Proving the ground-state spin of a seven-site cluster with nine bonds as a site energy varies

The seven sites have one orbital each, and the nine bonds are 1–2–3–4–5–6, 1–3, 1–4, 1–7 and 2–4. The Hamiltonian is H = −t Σ hᵢⱼ + U Σ nᵢ↑nᵢ↓, where hᵢⱼ = Σσ (c†ᵢσ cⱼσ + h.c.) hops along a bond. Here t = −1 and U = 12, so energies are in units of |t|.

Let H(λ) be this Hamiltonian with the energy of site 1 raised by λ. E(S) is the finite model's lowest energy with five electrons and total spin S. Which spin is lowest at each point of 1.5 ≤ λ ≤ 4?

Lower bounds are rounded down, intervals where the spin is proved are rounded inwards, and those that contain a crossing outwards. Percentages come from the printed intervals.

Values on a grid prove nothing in between, but each E is a minimum of functions linear in λ, and so is concave. It therefore lies above the chord through any two lower bounds, between their points, and below the straight line ⟨H(λ)⟩ of any one trial state, whose slope is that state's occupation of the shifted sites. The lower bounds below come from verified Cholesky factorizations (the numbers of multiplets are 490 for S = 1/2 and 224 for S = 3/2; 0.4 s in all), and the lines from the lowest state at each point, rounded upwards.

λ | E(1/2) ≥ | line above E(1/2) | E(3/2) ≥ | line above E(3/2) | other spins ≥
1.5 | −3.7466 | −4.5203 + 0.5159λ | −3.6659 | −4.3194 + 0.4358λ | −3.4291
2.2 | −3.4377 | −4.2361 + 0.363λ | −3.4163 | −4.0463 + 0.2865λ | −3.1379
2.5 | −3.3390 | −4.0784 + 0.2958λ | −3.3377 | −3.9355 + 0.2392λ | −3.0381
2.6 | −3.3105 | −4.0249 + 0.2748λ | −3.3145 | −3.9005 + 0.2255λ | −3.0079
3 | −3.2157 | −3.8246 + 0.2031λ | −3.2340 | −3.7719 + 0.1794λ | −2.9011
4 | −3.0692 | −3.4905 + 0.1054λ | −3.0947 | −3.5239 + 0.1074λ | −2.7127

The lines above E(3/2) from λ = 3 and 4 meet at λ ≈ 3.4444, at a height of −3.1540. The nearest rival chord, under E(1/2), is at −3.1506 there and clears both ends too, so S = 3/2 on that whole interval. Between λ = 2.5 and 2.6, the chord under E(3/2) minus the line −4.0784 + 0.2958λ above E(1/2) goes from 0.0012 to −0.00518, which gives S = 1/2 from 2.5 up to 2.518. Between λ = 2.6 and 2.5, the chord under E(1/2) minus the line −3.9005 + 0.2255λ above E(3/2) goes from 0.0037 to −0.00225, which gives S = 3/2 from 2.6 down to 2.538. The points were chosen one at a time, each near the middle of a long stretch that was still open. Using every interval's chords and the lines from its two ends, they decide this much:

point added | proved | share of the range left open
1.5 and 4 | S = 1/2 on (1.5, 1.78); S = 3/2 on (3.85, 4) | 83%
3 | S = 1/2 on (1.5, 1.85); S = 3/2 on (2.9, 4) | 42%
2.5 | S = 1/2 on (1.5, 1.92) and (2.47, 2.51); S = 3/2 on (2.71, 4) | 30%
2.2 | S = 1/2 on (1.5, 2.51); S = 3/2 on (2.71, 4) | 8.0%
2.6 | S = 1/2 on (1.5, 2.518); S = 3/2 on (2.533, 4) | 0.60%

The doublet and the quartet cross somewhere in 2.518 ≤ λ ≤ 2.533. At λ = 2.5 their lines' slopes are 0.2958 and 0.2392, so raising λ favours the quartet.